A donor in a parabolic well

The confinement has ω_z = 0.25. In effective atomic units and without spin, H = ½p² + 0.03125z² − 1/r. Enclose E, the second level with L_z = m = 1 and even parity under z → −z, in the 3D continuum.

Bounds, including intermediate ones, are rounded outwards (lower ones down, upper ones up). Gaps and percentages come from the printed numbers.

Expanded, H = H₀ − 1/r with H₀ = ½p² + 0.03125z². Its spectrum in the sector starts at E₀ = 0.5·0.25 = 0.125.

Dropping the harmonic terms leaves the Coulomb level n = 3, so E ≥ −1/18. Giving 0.345p² to the attraction puts its level n = 3 at −(1/18)/0.69. Then H₀ − 0.345p² starts at 0.125·√0.31 ≥ 0.06959. Together, E ≥ −0.01093.

To prove E ≥ ε, show that H − ε has at most one negative eigenvalue. For a share t of the kinetic energy, write H − ε = [t(p² + λ²)/2 − 1/r] + W. The bracket is diagonal in the Sturmians, which are Coulomb functions with the common exponent λ and ⟨1/r⟩ = 1. Its entries are tλn − 1, with n = radial nodes + ℓ + 1, so only the first few are negative. If W ≥ 0, then W ≥ WP(PWP)⁻¹PW for any projector P (Aronszajn), and with P on a few Sturmians that leaves a finite matrix. For one function φ, with w = ⟨s, Wφ⟩ on each Sturmian s, the determinant changes sign, so that one negative eigenvalue is lifted, if ⟨φ, Wφ⟩ + Σw²/(tλn − 1) < 0. Sturmians left out of a table have w = 0.

Take t = 0.7, λ = 0.45 and ε = −0.003. Then H₀ − 0.35p² starts at 0.125·√0.3 ≥ 0.068465. That is at least ε + tλ²/2 = 0.067875, so W ≥ 0. For the single Sturmian φ with nℓ = 3p,
  Wφ = [0.405/r − 0.09825 + 0.03125z²]φ.
The table has each operator's element between s and φ at λ = 1. By scaling, w is their sum with the weights −0.09825/0.45 ≈ −0.21833 and 0.03125/0.45³ ≈ 0.34294, plus 0.405 for s = φ.
s (nℓ) | overlap | z² | w | tλn − 1 | w²/(tλn − 1)
2p | −1 | −9/2 | −1.325 | −0.37 | −4.745
3p | 3 | 12 | 3.865 | −0.055 | −271.6
4p | −√10/2 | −9√10/2 | −4.535 | 0.26 | 79.10
4f | 0 | −4√15 | −5.313 | 0.26 | 108.6
5p | 0 | 18√5/5 | 2.761 | 0.575 | 13.26
5f | 0 | 14√30/5 | 5.259 | 0.575 | 48.10
6p | 0 | −3√35/10 | −0.6087 | 0.89 | 0.4163
6f | 0 | −6√15/5 | −1.594 | 0.89 | 2.855
The last column and ⟨φ, Wφ⟩ = 3.865 add up to −20 < 0. That lifts one of the two negative eigenvalues, so E ≥ −0.003.

Now P takes all Sturmians with n ≤ N. The upper bound is Rayleigh–Ritz's in the same shells, with its own λ, and both are checked in interval arithmetic.
N | functions | λ | t | lower | upper | gap/binding | seconds, given λ
3 | 2 | 0.7 | 0.37 | 0.008 | 0.31 | 4.4 | 0.009
4 | 4 | 0.6 | 0.4 | 0.021 | 0.17 | 2.2 | 0.009
6 | 9 | 0.8 | 0.24 | 0.032 | 0.097 | 0.94 | 0.009
8 | 16 | 0.8 | 0.211 | 0.042 | 0.074 | 0.46 | 0.01
11 | 30 | 0.8 | 0.2 | 0.0477 | 0.0643 | 0.24 | 0.01
15 | 56 | 1 | 0.13 | 0.0515 | 0.0580 | 0.094 | 0.01
21 | 110 | 1.2 | 0.089 | 0.05498 | 0.05616 | 0.017 | 0.02
29 | 210 | 1.2 | 0.088 | 0.055857 | 0.055951 | 0.0014 | 0.06
41 | 420 | 1.5 | 0.058 | 0.0559374 | 0.05593926 | 2.7e-5 | 0.2
52 | 676 | 1.5 | 0.058 | 0.055939090 | 0.055939136 | 6.7e-7 | 0.7
The binding energy obeys 0.069060864 ≤ E₀ − E ≤ 0.069060910, and relative gaps use its lower end. The earlier lower bounds fall short of the best upper one by 161% (free atom), 96.8% (shared kinetic energy) and 85% (one-function projection).

Keeping only the lowest angular momenta, at N = 29 and the same λ, with t searched afresh:
max ℓ | its weight in ψ at N = 52 (uncertified) | lower | upper
1 | 0.5261 | −0.025 | 0.26
3 | 0.2514 | 0.022 | 0.136
5 | 0.1271 | 0.037 | 0.092
7 | 0.0562 | 0.041 | 0.073
9 | 0.0234 | 0.044 | 0.0643

The best Ritz function's moments (uncertified) are ⟨1/r⟩ ≈ 0.130, ⟨x² + y²⟩ ≈ 124 and ⟨z²⟩ ≈ 1.93.

Other levels, bounded the same way:
sector | level | lower | upper | level − E ≥ | ≤
m = 0, even in z | 1 | −0.472891 | −0.472885 | −0.528831 | −0.528824
m = 0, odd in z | 1 | 0.090345 | 0.090362 | 0.034405 | 0.034423
m = 1, odd in z | 1 | 0.242134 | 0.242135 | 0.186194 | 0.186196
m = 1, even in z | 1 | −0.046036 | −0.046034 | −0.101976 | −0.101973

Varying a factor on the confining frequencies:
factor | E₀ | binding at least | at most
0.3 | 0.0375 | 0.064160 | 0.064162
0.7 | 0.0875 | 0.067550 | 0.067552
1 | 0.125 | 0.069060 | 0.069061
1.4 | 0.175 | 0.070452 | 0.070476